Borromean windows of AABC and its parts, in barrier-ringed wells

Particles move in the three-dimensional continuum at zero total momentum, with H = Σkᵢpᵢ² + gΣxᵢⱼ v(rᵢⱼ), p = −i∇ and v(r) = −exp(−r²) + 0.1 exp(−(r/2)²). Here k = ħ²/2m is 1 for A, 1 for B and 1 for C, and x is 0.8 for AA, 1 for AB, 0.85 for AC and 1 for BC. Like particles are bosons. For AAB, AAC, ABC and AABC, numbered as written, bound the critical g above which H has negative spectrum. Which can be bound while none of their parts is?

Bounds are rounded outwards (lower ones down, upper ones up), which can only narrow a proved window. The table's ratios come from the printed bounds, and are also rounded outwards.

Counting nodes at zero energy shows that p² + gv first binds at g₀ ∈ [3.879, 3.8791]. So a pair binds at g₀(kᵢ + kⱼ)/x, which is in [9.697, 9.698] for AA, [7.758, 7.759] for AB, [9.127, 9.128] for AC and [7.758, 7.759] for BC.
If the kinetic energy T is at least Σaᵢⱼpᵢⱼ², with each pᵢⱼ conjugate to rᵢⱼ, then H ≥ 0 for g ≤ g₀ min(a/x). The naive shares (kᵢ + kⱼ)/(number of bodies − 1) drop each pair's overall motion, and Hall and Post's (kᵢ + kⱼ)(mᵢ + mⱼ)/Σm do not. Better still, take a simplex with squared edges Dᵢⱼ, put (Dⱼₗ − Dᵢₗ)/2Dᵢⱼ of each spectator's pₗ into pᵢⱼ, match T whenever pᵢ = −pⱼ and the rest vanish, and tune D until a is nearly proportional to x. Shares and their equations are exact rationals, used unrounded, and decimals of a/x are rounded down. In the other direction, a trial state has negative energy above g = ⟨T⟩/⟨−Σxv⟩.

AAB. For AA and AB, the naive a/x = (5/4, 1) gives 3.879, and Hall and Post's (5/3, 4/3) gives 5.172. Edges D₁₂ = 23 and D₁₃ = 21 give p₁₂ = (p₁ − p₂)/2 and p₁₃ = (p₁ − p₃)/2 − (1/21)p₂. Matching needs
a₁₂ + 0.5998 a₁₃ ≈ 2
(1/4) a₁₂ + 1.2046 a₁₃ ≈ 2
so T ≈ 1.147 p₁₂² + 1.422 (p₁₃² + p₂₃²). Now a/x ≥ (1.433, 1.422), and nothing binds up to 5.515. A Gaussian with ⟨r²⟩ ≈ (2.11, 1.95) has ⟨T⟩ ≤ 4.510 and ⟨Σxv⟩ ≤ −0.6061, so its energy is negative from g = 7.442.

AAC. For AA and AC, the naive a/x = (5/4, 20/17) gives 4.563, and Hall and Post's (5/3, 1.568) gives 6.082. Edges D₁₂ = 33 and D₁₃ = 32 give p₁₂ = (p₁ − p₂)/2 and p₁₃ = (p₁ − p₃)/2 − (1/64)p₂. Matching needs
a₁₂ + 0.5317 a₁₃ ≈ 2
(1/4) a₁₂ + 1.2346 a₁₃ ≈ 2
so T ≈ 1.276 p₁₂² + 1.362 (p₁₃² + p₂₃²). Now a/x ≥ (1.595, 1.601), and nothing binds up to 6.187. A Gaussian with ⟨r²⟩ ≈ (2.02, 1.98) has ⟨T⟩ ≤ 4.522 and ⟨Σxv⟩ ≤ −0.5416, so its energy is negative from g = 8.350.

ABC. For AB, AC and BC, the naive a/x = (1, 20/17, 1) gives 3.879, and Hall and Post's (4/3, 1.568, 4/3) gives 5.172. Edges D₁₂ = 14, D₁₃ = 15 and D₂₃ = 14 give p₁₂ = (p₁ − p₂)/2 − (1/28)p₃, p₁₃ = (p₁ − p₃)/2 and p₂₃ = (p₂ − p₃)/2 + (1/28)p₁. Matching needs
a₁₂ + (1/4) a₁₃ + (169/784) a₂₃ = 2
(225/784) a₁₂ + a₁₃ + (225/784) a₂₃ = 2
(169/784) a₁₂ + (1/4) a₁₃ + a₂₃ = 2
so T = (2352/1681) p₁₂² + (2012/1681) p₁₃² + (2352/1681) p₂₃². Now a/x ≥ (1.399, 1.408, 1.399), and nothing binds up to 5.426. A Gaussian with ⟨r²⟩ ≈ (1.96, 2.08, 1.96) has ⟨T⟩ ≤ 4.515 and ⟨Σxv⟩ ≤ −0.6172, so its energy is negative from g = 7.316.

AABC. For AA, AB, AC and BC, the naive a/x = (5/6, 2/3, 0.7843, 2/3) gives 2.586, and Hall and Post's (5/4, 1, 20/17, 1) gives 3.879. Edges D₁₂ = 95, D₁₃ = 87, D₁₄ = 93 and D₃₄ = 86 give p₁₂ = (p₁ − p₂)/2, p₁₃ = (p₁ − p₃)/2 − (4/87)p₂ − (7/174)p₄, p₁₄ = (p₁ − p₄)/2 − (1/93)p₂ − (1/186)p₃ and p₃₄ = (p₃ − p₄)/2 + (3/86)(p₁ + p₂). Matching needs
a₁₂ + 0.5962 a₁₃ + 0.5217 a₁₄ ≈ 2
(1/4) a₁₂ + 1.2061 a₁₃ + 0.2554 a₁₄ + 0.2163 a₃₄ ≈ 2
(1/4) a₁₂ + 0.2919 a₁₃ + 1.2394 a₁₄ + 0.2861 a₃₄ ≈ 2
0.4228 a₁₃ + 0.4893 a₁₄ + a₃₄ ≈ 2
so T ≈ 0.8653 p₁₂² + 1.087 (p₁₃² + p₂₃²) + 0.9330 (p₁₄² + p₂₄²) + 1.084 p₃₄². Now a/x ≥ (1.081, 1.086, 1.097, 1.083), and nothing binds up to 4.193. A Gaussian with ⟨r²⟩ ≈ (2.09, 1.94, 2.06, 1.92) has ⟨T⟩ ≤ 6.767 and ⟨Σxv⟩ ≤ −1.190, so its energy is negative from g = 5.687.

Sums of correlated Gaussians (their number and time in brackets) give upper bounds. The last column is the critical g relative to the g at which one of the cluster's pairs first binds, so it is at most 1.
cluster | critical g ≥ | ≤, small basis | ≤, large basis | ratio
AAB | 5.515 | 6.433 (8, 0.1 s) | 6.420 (32, 1.1 s) | [0.710, 0.828]
AAC | 6.187 | 7.232 (8, 0.2 s) | 7.217 (32, 0.9 s) | [0.677, 0.791]
ABC | 5.426 | 6.355 (8, 0.1 s) | 6.319 (32, 0.6 s) | [0.699, 0.815]
AABC | 4.193 | 5.150 (10, 0.3 s) | 5.131 (48, 5.1 s) | [0.540, 0.662]
AAB is bound with no bound part for 6.420 < g ≤ 7.758. AAC is bound with no bound part for 7.217 < g ≤ 9.127. ABC is bound with no bound part for 6.319 < g ≤ 7.758. AABC is bound with no bound part for 5.131 < g ≤ 5.426.